Weighted clusters for the transverse-field Ising antiferromagnet on the diamond-decorated CdSO₄ net, J = (1, 1, 1, 1), h = 2

Spins 1/2 with Pauli matrices X, Y, Z sit on the infinite CdSO₄ net with every bond replaced by a bonded pair of sites, each joined to both its ends. Its 3D cell has ten sites (A1, A2, B1 to B4, C1 to C4), and B1(−1,0,0) is B1 shifted by (−1,0,0) cells. Each cell's 20 bonds form four symmetry classes:
class 1, J₁ = 1: A1–B1, A1–B1(−1,0,0), A1–B2, A1–B2(−1,0,0), A2–B3, A2–B3(0,1,0), A2–B4, A2–B4(0,1,0) (making one-dimensional strands)
class 2, J₂ = 1: B1–B2, B3–B4 (making dimers)
class 3, J₃ = 1: A1–C1, A1–C2, A1–C3(0,0,1), A1–C4(0,0,1), A2–C1, A2–C2, A2–C3, A2–C4 (making one-dimensional strands)
class 4, J₄ = 1: C1–C2, C3–C4 (making dimers)
H = Σ J ZᵢZⱼ − h Σ Xᵢ counts each bond once, with h = 2. Bound the ground-state energy per site, e.

Bounds are rounded outwards (lower ones down, upper ones up). Gaps and percentages come from the printed numbers.

Let z₁, z₂, z₃, z₄ be the means of ⟨ZZ⟩ over each class and x(A), x(B), x(C) those of ⟨X⟩ over each letter's sites. Then e = 0.8 z₁ + 0.2 z₂ + 0.8 z₃ + 0.2 z₄ − 0.4 x(A) − 0.8 x(B) − 0.8 x(C). A site's X term anticommutes with its half of its bonds, of norm 4 at an A site, 1.5 at a B site and 1.5 at a C site. Their squares add, so e ≥ −(1/5)√(2² + 4²) − (2/5)√(2² + 1.5²) − (2/5)√(2² + 1.5²) ≥ −2.8945.

Any state bounds e from above. These repeat a unit along the given cell vectors, perhaps with commuting or disjoint gates on top, so that interval arithmetic can evaluate them on the infinite lattice.
optimized unit | repeated by | e ≤
ten unentangled spins | (1,0,0) (0,1,0) (0,0,1) | −2.1821
ten spins with 20 commuting gates exp(−iθSᶻSᶻ), one a bond, in local axes | (1,0,0) (0,1,0) (0,0,1) | −2.2214
one 12-site and one 8-site cluster | (1,0,0) (0,1,0) (0,0,2) | −2.2139
one 12-site and one 8-site cluster joined by four 4-site gates | (1,0,0) (0,1,0) (0,0,2) | −2.2244

For Anderson's cluster bound, spread one cell's total couplings, 8 for z₁, 2 for z₂, 8 for z₃, 2 for z₄, −4 for x(A), −8 for x(B) and −8 for x(C), over the matching terms in a cluster, to make an operator W. Averaged over its symmetry copies, ⟨W⟩ = 10e in the ground state, so e ≥ λ/10 for its lowest eigenvalue λ. The weights can be tuned, and other terms added with weights that cancel over equivalent places, since neither changes that average. These are five of 35 clusters tried with tuned weights, each the best trade-off of bound and simplicity in its size range, except IV, picked as a weaker contrast:
I, a triangle with five of its seven neighbours: A2, C1, C2, A1, B3, B4, B3(0,1,0), B4(0,1,0)
II, a triangle with five of its seven neighbours and two further sites: A2, C1, C2, A1, B3, B4, B3(0,1,0), B4(0,1,0), A2(0,1,0), A2(0,−1,0)
III, a triangle with its seven neighbours and one further site: A2, C1, C2, A1, B3, B4, B3(0,1,0), B4(0,1,0), C3, C4, A2(0,−1,0)
IV, A1 with its eight neighbours and two further sites: A1, C1, C2, C3(0,0,1), C4(0,0,1), A2, A2(0,0,1), B1, B2, B1(−1,0,0), B2(−1,0,0)
V, A1 with its eight neighbours and four further sites: A1, B1, B2, B1(−1,0,0), B2(−1,0,0), A1(1,0,0), A1(−1,0,0), C1, C2, C3(0,0,1), C4(0,0,1), A2, A2(0,0,1)

The table has certified lower bounds on e, with the number of free weights in brackets. The gap is from a row's best bound to the best trial state's energy, relative to that energy's magnitude, 2.2244.
cluster | sites | bonds by class | equal weights | tuned weights | added pair terms | added three-site terms | gap | seconds
I | 8 | 4+2+4+1 | −2.3084 | −2.2750 (2) | −2.2745 (4) | −2.2745 (11) | 2.3% | 0.3
II | 10 | 8+2+4+1 | −2.2915 | −2.2566 (4) | −2.2565 (8) | −2.2565 (22) | 1.4% | 0.5
III | 11 | 6+2+6+2 | −2.3149 | −2.2510 (10) | −2.2489 (46) | not run | 1.1% | 4
IV | 11 | 4+2+8+2 | −2.3219 | −2.2580 (2) | −2.2575 (4) | −2.2575 (11) | 1.5% | 0.9
V | 13 | 8+2+8+2 | −2.2849 | −2.2416 (4) | −2.2416 (8) | not run | 0.77% | 4
On V, tuned weights close 72% of the gap from −2.2849 and added pair terms none.

Number the sites of III from 1 to 11. Each row's terms share its weight evenly.
for | terms | equal weight | mean in a ground state of that W | tuned weight
z₁ | 1–5, 1–6 | 8/3 | −0.470 | 4
z₁ | 1–7, 1–8 | 8/3 | −0.328 | 2.2
z₁ | 5–11, 6–11 | 8/3 | −0.432 | 1.8
z₂ | 5–6 | 1 | 0.202 | 1.5
z₂ | 7–8 | 1 | −0.042 | 0.5
z₃ | 1–2, 1–3 | 8/3 | −0.470 | 4
z₃ | 1–9, 1–10 | 8/3 | −0.328 | 2.2
z₃ | 2–4, 3–4 | 8/3 | −0.432 | 1.8
z₄ | 2–3 | 1 | 0.202 | 1.5
z₄ | 9–10 | 1 | −0.042 | 0.5
x(A) | 1 | −4/3 | 0.510 | −3.6
x(A) | 4 | −4/3 | 0.789 | −0.2
x(A) | 11 | −4/3 | 0.789 | −0.2
x(B) | 5, 6 | −4 | 0.839 | −6.2
x(B) | 7, 8 | −4 | 0.926 | −1.8
x(C) | 2, 3 | −4 | 0.839 | −6.2
x(C) | 9, 10 | −4 | 0.926 | −1.8
Equal weights let z₃ be −0.470 on 1–2 but −0.328 on the equivalent 1–9. Tuning gives these two terms the weights 2.0 and 1.1, and both means become −0.364 in a mixture of the tuned W's lowest states. With these rounded weights, interval Cholesky factorization proves W ≥ −22.5103, so e ≥ −2.2511. The table's −2.2510 comes from a separate certificate, with the weights tuned to seven decimals.

The best lower bound is the table's entry for V with tuned weights, whose certificate isn't printed. So −2.2416 ≤ e ≤ −2.2244, which is 0.0423 to 0.0595 below the unentangled state's −2.1821.
uncertified mean | optimum of cluster V | best trial state | difference × coefficient in e
z₁ | −0.3653 | −0.4071 | −0.0334
z₂ | 0.0653 | 0.1080 | 0.0085
z₃ | −0.3652 | −0.4047 | −0.0316
z₄ | 0.0651 | 0.1023 | 0.0074
x(A) | 0.6446 | 0.5544 | 0.0361
x(B) | 0.8909 | 0.8724 | 0.0148
x(C) | 0.8909 | 0.8718 | 0.0153
The last column adds up to 0.0171, which differs from cluster V's gap of 0.0172 owing to rounding.

Retuning cluster III, without added terms, at other values of h gives these bounds, beside some of its uncertified means:
h | e ≥ | x(A) | x(B) | x(C)
0.5 | −1.2958 | 0.07 | 0.43 | 0.43
1 | −1.5321 | 0.19 | 0.66 | 0.66
1.5 | −1.8562 | 0.41 | 0.80 | 0.80
2.5 | −2.6927 | 0.80 | 0.94 | 0.94
3 | −3.1576 | 0.88 | 0.96 | 0.96
4 | −4.1172 | 0.94 | 0.98 | 0.98
Used as a trial state at another h, the original ground state has energy e + (−0.2 x(A) − 0.4 x(B) − 0.4 x(C))(h − 2), which can't be below that row's bound. Since e ≤ −2.2244, h = 3 gives 0.2 x(A) + 0.4 x(B) + 0.4 x(C) ≤ (−3.1576 + 2.2244)/(−1) ≤ 0.934 and h = 1.5 gives 0.2 x(A) + 0.4 x(B) + 0.4 x(C) ≥ (−1.8562 + 2.2244)/0.5 ≥ 0.736.